A ferromagnet with one antiferromagnetic bond on a graph of six sites and twelve bonds

For spins ½, Dᵢⱼ = 1/4 − Sᵢ·Sⱼ projects a pair on its singlet. Up to which K is the polarized state, of energy 0, a ground state?
  (a) H = D₁₂ + D₁₃ + D₁₄ + D₂₃ + D₂₄ + D₂₆ + D₃₄ + D₃₅ + D₃₆ + D₄₅ + D₄₆ − K·D₂₅
  (b) H = 2D₁₂ + 2D₁₃ + 2D₁₄ + D₂₃ + D₂₄ + 2D₂₅ + 2D₂₆ + 2D₃₅ + 2D₃₆ + 2D₄₅ + 2D₄₆ − K·D₃₄
  (c) H = 2D₁₃ + 2D₁₄ + 3D₂₃ + 3D₂₄ + 2D₂₅ + 2D₂₆ + 3D₃₄ + 2D₃₅ + 2D₃₆ + 2D₄₅ + 2D₄₆ − K·D₁₂
  (d) H = D₁₂ + D₁₃ + D₁₄ + 4D₂₃ + 4D₂₄ + 4D₂₅ + D₂₆ + 4D₃₄ + 4D₃₅ + D₃₆ + 4D₄₅ − K·D₄₆

Bounds are rounded outwards (lower ones down, upper ones up).

(a) By the octopus inequality of Caputo, Liggett and Richthammer, a star of positive couplings obeys Σᵢ JᵢDₖᵢ ≥ Σ JᵢJⱼDᵢⱼ/ΣJ, summed over the pairs of its ends, just as a star of conductances equals a mesh. Remove sites 1, 6, 3 and 4 in turn:
  D₁₂ + D₁₃ + D₁₄ ≥ (1/3)D₂₃ + (1/3)D₂₄ + (1/3)D₃₄, making (4/3)D₂₃, (4/3)D₂₄ and (4/3)D₃₄
  D₂₆ + D₃₆ + D₄₆ ≥ (1/3)D₂₃ + (1/3)D₂₄ + (1/3)D₃₄, making (5/3)D₂₃, (5/3)D₂₄ and (5/3)D₃₄
  (5/3)D₂₃ + (5/3)D₃₄ + D₃₅ ≥ (25/39)D₂₄ + (5/13)D₂₅ + (5/13)D₄₅, making (30/13)D₂₄ and (18/13)D₄₅
  (30/13)D₂₄ + (18/13)D₄₅ ≥ (45/52)D₂₅, making (5/4)D₂₅
So H ≥ (5/4 − K)D₂₅, whatever the number of flipped spins.

One flipped spin with amplitudes cᵢ has 2⟨ψ|Dᵢⱼ|ψ⟩ = (cᵢ − cⱼ)². Take the network's voltages, in reverse order: c₂ = 8, c₅ = 0,
  c₄ = (5c₂ + 3c₅)/8 = 5
  c₃ = (5c₂ + 5c₄ + 3c₅)/13 = 5
  c₆ = (c₂ + c₃ + c₄)/3 = 6
  c₁ = (c₂ + c₃ + c₄)/3 = 6
Then 2⟨ψ|H|ψ⟩ = 2² + 1² + 1² + 3² + 3² + 2² + 5² + 1² + 5² + 1² − 8²K = 80 − 64K. The threshold is exactly K = 5/4 = 1.25.

Subtracting the mean of c leaves this unchanged, and makes the squared norm 186 − 30²/6 = 36. At K = 2, then, the ground-state energy is at least 5/4 − 2 = −3/4 = −0.75 and at most (80 − 128)/(2·36) = −2/3 ≤ −0.6666. Numerically (uncertified) it is −0.686.

(b) Remove sites 1, 5, 2 and 6 in turn:
  2D₁₂ + 2D₁₃ + 2D₁₄ ≥ (2/3)D₂₃ + (2/3)D₂₄ + (2/3)D₃₄, making (5/3)D₂₃ and (5/3)D₂₄
  2D₂₅ + 2D₃₅ + 2D₄₅ ≥ (2/3)D₂₃ + (2/3)D₂₄ + (2/3)D₃₄, making (7/3)D₂₃, (7/3)D₂₄ and (4/3)D₃₄
  (7/3)D₂₃ + (7/3)D₂₄ + 2D₂₆ ≥ (49/60)D₃₄ + (7/10)D₃₆ + (7/10)D₄₆, making (43/20)D₃₄, (27/10)D₃₆ and (27/10)D₄₆
  (27/10)D₃₆ + (27/10)D₄₆ ≥ (27/20)D₃₄, making (7/2)D₃₄
So H ≥ (7/2 − K)D₃₄.

The voltages are c₃ = 2, c₄ = 0,
  c₆ = (c₃ + c₄)/2 = 1
  c₂ = (7c₃ + 7c₄ + 6c₆)/20 = 1
  c₅ = (c₂ + c₃ + c₄)/3 = 1
  c₁ = (c₂ + c₃ + c₄)/3 = 1
Then 2⟨ψ|H|ψ⟩ = 2·1² + 2·1² + 1² + 1² + 2·1² + 2·1² + 2·1² + 2·1² − 2²K = 14 − 4K. The threshold is exactly K = 7/2 = 3.5.

The squared norm becomes 8 − 6²/6 = 2. At K = 4, then, the ground-state energy is at least 7/2 − 4 = −1/2 = −0.5 and at most (14 − 16)/(2·2) = −1/2 = −0.5. Numerically it is −0.500.

(c) Remove sites 5, 6, 3 and 4 in turn:
  2D₂₅ + 2D₃₅ + 2D₄₅ ≥ (2/3)D₂₃ + (2/3)D₂₄ + (2/3)D₃₄, making (11/3)D₂₃, (11/3)D₂₄ and (11/3)D₃₄
  2D₂₆ + 2D₃₆ + 2D₄₆ ≥ (2/3)D₂₃ + (2/3)D₂₄ + (2/3)D₃₄, making (13/3)D₂₃, (13/3)D₂₄ and (13/3)D₃₄
  2D₁₃ + (13/3)D₂₃ + (13/3)D₃₄ ≥ (13/16)D₁₂ + (13/16)D₁₄ + (169/96)D₂₄, making (45/16)D₁₄ and (195/32)D₂₄
  (45/16)D₁₄ + (195/32)D₂₄ ≥ (585/304)D₁₂, making (52/19)D₁₂
So H ≥ (52/19 − K)D₁₂.

The voltages are c₁ = 19, c₂ = 0,
  c₄ = (6c₁ + 13c₂)/19 = 6
  c₃ = (6c₁ + 13c₂ + 13c₄)/32 = 6
  c₆ = (c₂ + c₃ + c₄)/3 = 4
  c₅ = (c₂ + c₃ + c₄)/3 = 4
Then 2⟨ψ|H|ψ⟩ = 2·13² + 2·13² + 3·6² + 3·6² + 2·4² + 2·4² + 2·2² + 2·2² + 2·2² + 2·2² − 19²K = 988 − 361K. The threshold is exactly K = 52/19 ≈ 2.7368.

The squared norm becomes 465 − 39²/6 = 423/2. At K = 3, then, the ground-state energy is at least 52/19 − 3 = −5/19 ≥ −0.2632 and at most (988 − 1083)/(2·(423/2)) = −95/423 ≤ −0.2245. Numerically it is −0.226.

(d) Remove sites 1, 5, 2 and 3 in turn:
  D₁₂ + D₁₃ + D₁₄ ≥ (1/3)D₂₃ + (1/3)D₂₄ + (1/3)D₃₄, making (13/3)D₂₃, (13/3)D₂₄ and (13/3)D₃₄
  4D₂₅ + 4D₃₅ + 4D₄₅ ≥ (4/3)D₂₃ + (4/3)D₂₄ + (4/3)D₃₄, making (17/3)D₂₃, (17/3)D₂₄ and (17/3)D₃₄
  (17/3)D₂₃ + (17/3)D₂₄ + D₂₆ ≥ (289/111)D₃₄ + (17/37)D₃₆ + (17/37)D₄₆, making (306/37)D₃₄ and (54/37)D₃₆
  (306/37)D₃₄ + (54/37)D₃₆ ≥ (459/370)D₄₆, making (17/10)D₄₆
So H ≥ (17/10 − K)D₄₆.

The voltages are c₄ = 20, c₆ = 0,
  c₃ = (17c₄ + 3c₆)/20 = 17
  c₂ = (17c₃ + 17c₄ + 3c₆)/37 = 17
  c₅ = (c₂ + c₃ + c₄)/3 = 18
  c₁ = (c₂ + c₃ + c₄)/3 = 18
Then 2⟨ψ|H|ψ⟩ = 1² + 1² + 2² + 4·3² + 4·1² + 17² + 4·3² + 4·1² + 17² + 4·2² − 20²K = 680 − 400K. The threshold is exactly K = 17/10 = 1.7.

The squared norm becomes 1626 − 90²/6 = 276. At K = 2, then, the ground-state energy is at least 17/10 − 2 = −3/10 = −0.3 and at most (680 − 800)/(2·276) = −5/23 ≤ −0.2173. Numerically it is −0.220.